Barta and Temple with polynomials for a quadratic-plus-quartic potential in a ball

(a) A particle in the unit ball, with ψ = 0 on the boundary, has H = −∇² + V with V = 4r² + 4r⁴ (ħ²/2m = 1). E₀ is its lowest energy. Enclose E₀.
(b) As in (a), with V = 4r² + 8r⁴.
(c) As in (a), with V = 4r² + 12r⁴.

Bounds are rounded outwards (lower ones down, upper ones up), the second level without V is rounded down, and energy variances are rounded up. Gaps and percentages come from the rounded numbers as printed.

(a) The ground state has no node, so work among radial states. Here ∇²ψ = ψ″ + 2ψ′/r, with weight r².

If ψ > 0 inside, Barta's inequality gives E₀ ≥ inf U, where U = Hψ/ψ.

For ψ = (1 − r²)(1 − 3r²/7) = 1 − 10r²/7 + 3r⁴/7, Hψ = 60/7 − 32r²/7 − 12r⁴/7 − 4r⁶ + 12r⁸/7, and
  (7 − 3r²)(U − 60/7) = 376r²/7 + 16r⁴ − 12r⁶ = r⁴(16 − 12r²) + 376r²/7 ≥ 0
so E₀ ≥ 60/7 > 8.571.

For ψ = (1 − r²)(1 − 7r²/8 + 13r⁴/40) = 1 − 15r²/8 + 6r⁴/5 − 13r⁶/40, Hψ = 45/4 − 20r² + 203r⁴/20 − 27r⁶/10 + 7r⁸/2 − 13r¹⁰/10, and
  (1 − r)(1 + r)(40 − 35r² + 13r⁴)(U − 45/4) = 175r²/4 − 134r⁴ + 153r⁶/4 + 140r⁸ − 52r¹⁰ = r²(r² − 1/2)²[r²(88 − 52r²) + 131/9] + (4489/36)r²(r² − 38/67)² ≥ 0
so E₀ ≥ 45/4 = 11.25.

Without V the second level of this sector is 4π² > 39. As
  V = 4r² + 4r⁴ ≥ 0
H's second level is E₁ ≥ 39 = ρ. If E₁ ≥ ρ, then (H − E₀)(H − ρ) ≥ 0, so a state of mean energy η < ρ and variance σ² gives Temple's bounds η − σ²/(ρ − η) ≤ E₀ ≤ η.

For ψ = 1 − 3r²/2 + r⁴/2, (H − 11)ψ = −2 + 21r²/2 − 15r⁴/2 − 4r⁶ + 2r⁸. Averaging over the normalized measure, ⟨rⁿ⟩ = 3/(n + 3). Then
  ‖ψ‖² = ⟨1 − 3r² + 13r⁴/4 − 3r⁶/2 + r⁸/4⟩ = 1 − 9/5 + 39/28 − 1/2 + 3/44 = 62/385
  (ψ, (H − 11)ψ) = ⟨−2 + 27r²/2 − 97r⁴/4 + 25r⁶/2 + 17r⁸/4 − 5r¹⁰ + r¹²⟩ = −2 + 81/10 − 291/28 + 25/6 + 51/44 − 15/13 + 1/5 = 1187/15015
  ‖(H − 11)ψ‖² = ⟨4 − 42r² + 561r⁴/4 − 283r⁶/2 − 143r⁸/4 + 102r¹⁰ − 14r¹² − 16r¹⁴ + 4r¹⁶⟩ = 4 − 126/5 + 1683/28 − 283/6 − 39/4 + 306/13 − 14/5 − 48/17 + 12/19 = 47351/88179
so η = 11 + (1187/15015)/(62/385) = 27785/2418 and σ² = (47351/88179)/(62/385) − (1187/2418)² < 3.1. Thus E₀ ≥ 27785/2418 − 3.1/(39 − 27785/2418) > 11.378.

So 11.378 ≤ E₀ ≤ 11.491, a gap of 1.1% of the kinetic energy (9.92). Numerically (uncertified) E₀ ≈ 11.4080. On the same scale the lower bounds 8.571, 11.250 and 11.378 miss it by 29%, 1.6% and 0.30%, and the upper by 0.84%.

(b) For ψ = (1 − r²)(1 − 3r²/7) = 1 − 10r²/7 + 3r⁴/7, Hψ = 60/7 − 32r²/7 + 16r⁴/7 − 68r⁶/7 + 24r⁸/7, and
  (7 − 3r²)(U − 60/7) = 376r²/7 + 44r⁴ − 24r⁶ = r⁴(44 − 24r²) + 376r²/7 ≥ 0
so E₀ ≥ 60/7 > 8.571.

For ψ = (1 − r²)(1 − 19r²/20 + 3r⁴/8) = 1 − 39r²/20 + 53r⁴/40 − 3r⁶/8, Hψ = 117/10 − 45r²/2 + 319r⁴/20 − 103r⁶/10 + 91r⁸/10 − 3r¹⁰, and
  (1 − r)(1 + r)(40 − 38r² + 15r⁴)(U − 117/10) = 63r²/5 + 179r⁴/10 − 473r⁶/2 + 364r⁸ − 120r¹⁰ = r²(r² − 1/2)²[r²(244 − 120r²) + 11/2] + 32r²(r² − 47/80)² + 9r²/50 ≥ 0
so E₀ ≥ 117/10 = 11.7.

As
  V = 4r² + 8r⁴ ≥ 0
H's second level is E₁ ≥ 39 = ρ.

For ψ = 1 − 3r²/2 + r⁴/2, (H − 12)ψ = −3 + 12r² − 4r⁴ − 10r⁶ + 4r⁸. Averaging over the normalized measure, ⟨rⁿ⟩ = 3/(n + 3). Then
  ‖ψ‖² = ⟨1 − 3r² + 13r⁴/4 − 3r⁶/2 + r⁸/4⟩ = 1 − 9/5 + 39/28 − 1/2 + 3/44 = 62/385
  (ψ, (H − 12)ψ) = ⟨−3 + 33r²/2 − 47r⁴/2 + 2r⁶ + 17r⁸ − 11r¹⁰ + 2r¹²⟩ = −3 + 99/10 − 141/14 + 2/3 + 51/11 − 33/13 + 2/5 = −103/15015
  ‖(H − 12)ψ‖² = ⟨9 − 72r² + 168r⁴ − 36r⁶ − 248r⁸ + 176r¹⁰ + 68r¹² − 80r¹⁴ + 16r¹⁶⟩ = 9 − 216/5 + 72 − 12 − 744/11 + 528/13 + 68/5 − 240/17 + 48/19 = 181913/230945
so η = 12 + (−103/15015)/(62/385) = 28913/2418 and σ² = (181913/230945)/(62/385) − (103/2418)² < 4.89. Thus E₀ ≥ 28913/2418 − 4.89/(39 − 28913/2418) > 11.776.

So 11.776 ≤ E₀ ≤ 11.958, a gap of 1.8% of the kinetic energy (9.96). Numerically (uncertified) E₀ ≈ 11.8186. On the same scale the lower bounds 8.571, 11.700 and 11.776 miss it by 33%, 1.2% and 0.43%, and the upper by 1.4%.

(c) For ψ = (1 − r²)(1 − 3r²/7) = 1 − 10r²/7 + 3r⁴/7, Hψ = 60/7 − 32r²/7 + 44r⁴/7 − 108r⁶/7 + 36r⁸/7, and
  (7 − 3r²)(U − 60/7) = 376r²/7 + 72r⁴ − 36r⁶ = r⁴(72 − 36r²) + 376r²/7 ≥ 0
so E₀ ≥ 60/7 > 8.571.

As
  V = 4r² + 12r⁴ ≥ 0
H's second level is E₁ ≥ 39 = ρ.

For ψ = 1 − 3r²/2 + r⁴/2, (H − 12)ψ = −3 + 12r² − 16r⁶ + 6r⁸. Averaging over the normalized measure, ⟨rⁿ⟩ = 3/(n + 3). Then
  ‖ψ‖² = ⟨1 − 3r² + 13r⁴/4 − 3r⁶/2 + r⁸/4⟩ = 1 − 9/5 + 39/28 − 1/2 + 3/44 = 62/385
  (ψ, (H − 12)ψ) = ⟨−3 + 33r²/2 − 39r⁴/2 − 10r⁶ + 30r⁸ − 17r¹⁰ + 3r¹²⟩ = −3 + 99/10 − 117/14 − 10/3 + 90/11 − 51/13 + 3/5 = 205/3003
  ‖(H − 12)ψ‖² = ⟨9 − 72r² + 144r⁴ + 96r⁶ − 420r⁸ + 144r¹⁰ + 256r¹² − 192r¹⁴ + 36r¹⁶⟩ = 9 − 216/5 + 432/7 + 32 − 1260/11 + 432/13 + 256/5 − 576/17 + 108/19 = 388459/323323
so η = 12 + (205/3003)/(62/385) = 30041/2418 and σ² = (388459/323323)/(62/385) − (1025/2418)² < 7.29. Thus E₀ ≥ 30041/2418 − 7.29/(39 − 30041/2418) > 12.149.

So 12.149 ≤ E₀ ≤ 12.424, a gap of 2.8% of the kinetic energy (10.0). Numerically (uncertified) E₀ ≈ 12.2151. On the same scale the lower bounds 8.571 and 12.149 miss it by 36% and 0.66%, and the upper by 2.1%.